A sum of squares for two coupled anharmonic coordinates

(a) A particle in two dimensions has H = −∇² + V with V = x⁴ + x²y²/4 + xy²/2 + y² (ħ²/2m = 1). E₀ is its lowest energy. Enclose E₀ between a sum of squares and a Gaussian.
(b) As in (a), with V = x⁴ + x²y²/2 + xy²/2 + y².
(c) As in (a), with V = x⁴ + x²y² + xy²/2 + y².

Bounds are rounded outwards (lower ones down, upper ones up). Gaps and percentages come from the rounded numbers as printed.

(a) For any real vector field W, H = ΣAᵢ†Aᵢ + U with Aᵢ = ∂ᵢ + Wᵢ and U = V + div W − |W|². So E₀ ≥ min U.

W = (5x/6, 5y/6) has div W = 5/3 and |W|² = 25x²/36 + 25y²/36, so
  U = x⁴ + x²y²/4 + xy²/2 − 25x²/36 + 11y²/36 + 5/3
    = (x² − 25/72)² + (1/4)(xy + y)² + y²/18 + 8015/5184
and E₀ ≥ 8015/5184 > 1.546.

Upper bound. Let ψ² be Gaussian with variances (α, β) and mean (x₀, 0), so that its kinetic energy is 1/(4α) + 1/(4β). Here ⟨V⟩ = x₀⁴ + 6x₀²α + 3α² + x₀²β/4 + αβ/4 + x₀β/2 + β. With α = 1/3, β = 1/2 and x₀ = 0, E₀ ≤ (3/4 + 1/2) + (1/3 + 1/24 + 1/2) = 17/8 = 2.125.

So 1.546 ≤ E₀ ≤ 2.125, a gap of 28% of the zero-point energy. Numerically (uncertified) E₀ ≈ 2.0911. On the same scale the lower bound misses it by 26%, and the upper by 1.6%.

(b) W = (9x/10, 9y/10) has div W = 9/5 and |W|² = 81x²/100 + 81y²/100, so
  U = x⁴ + x²y²/2 + xy²/2 − 81x²/100 + 19y²/100 + 9/5
    = (x² − 17/40)² + (1/2)(xy + y/2)² + x²/25 + 13y²/200 + 2591/1600
and E₀ ≥ 2591/1600 > 1.619.

Upper bound. Here ⟨V⟩ = x₀⁴ + 6x₀²α + 3α² + x₀²β/2 + αβ/2 + x₀β/2 + β. With α = 1/3, β = 1/2 and x₀ = 0, E₀ ≤ (3/4 + 1/2) + (1/3 + 1/12 + 1/2) = 13/6 < 2.167.

So 1.619 ≤ E₀ ≤ 2.167, a gap of 26% of the zero-point energy. Numerically (uncertified) E₀ ≈ 2.1330. On the same scale the lower bound misses it by 24%, and the upper by 1.6%.

(c) W = (19x/20, 19y/20) has div W = 19/10 and |W|² = 361x²/400 + 361y²/400, so
  U = x⁴ + x²y² + xy²/2 − 361x²/400 + 39y²/400 + 19/10
    = (x² − 73/160)² + (xy + y/4)² + x²/100 + 7y²/200 + 43311/25600
and E₀ ≥ 43311/25600 > 1.69.

Upper bound. Here ⟨V⟩ = x₀⁴ + 6x₀²α + 3α² + x₀²β + αβ + x₀β/2 + β. With α = 1/3, β = 1/2 and x₀ = 0, E₀ ≤ (3/4 + 1/2) + (1/3 + 1/6 + 1/2) = 9/4 = 2.25.

So 1.69 ≤ E₀ ≤ 2.25, a gap of 25% of the zero-point energy. Numerically (uncertified) E₀ ≈ 2.208. On the same scale the lower bound misses it by 23%, and the upper by 1.9%.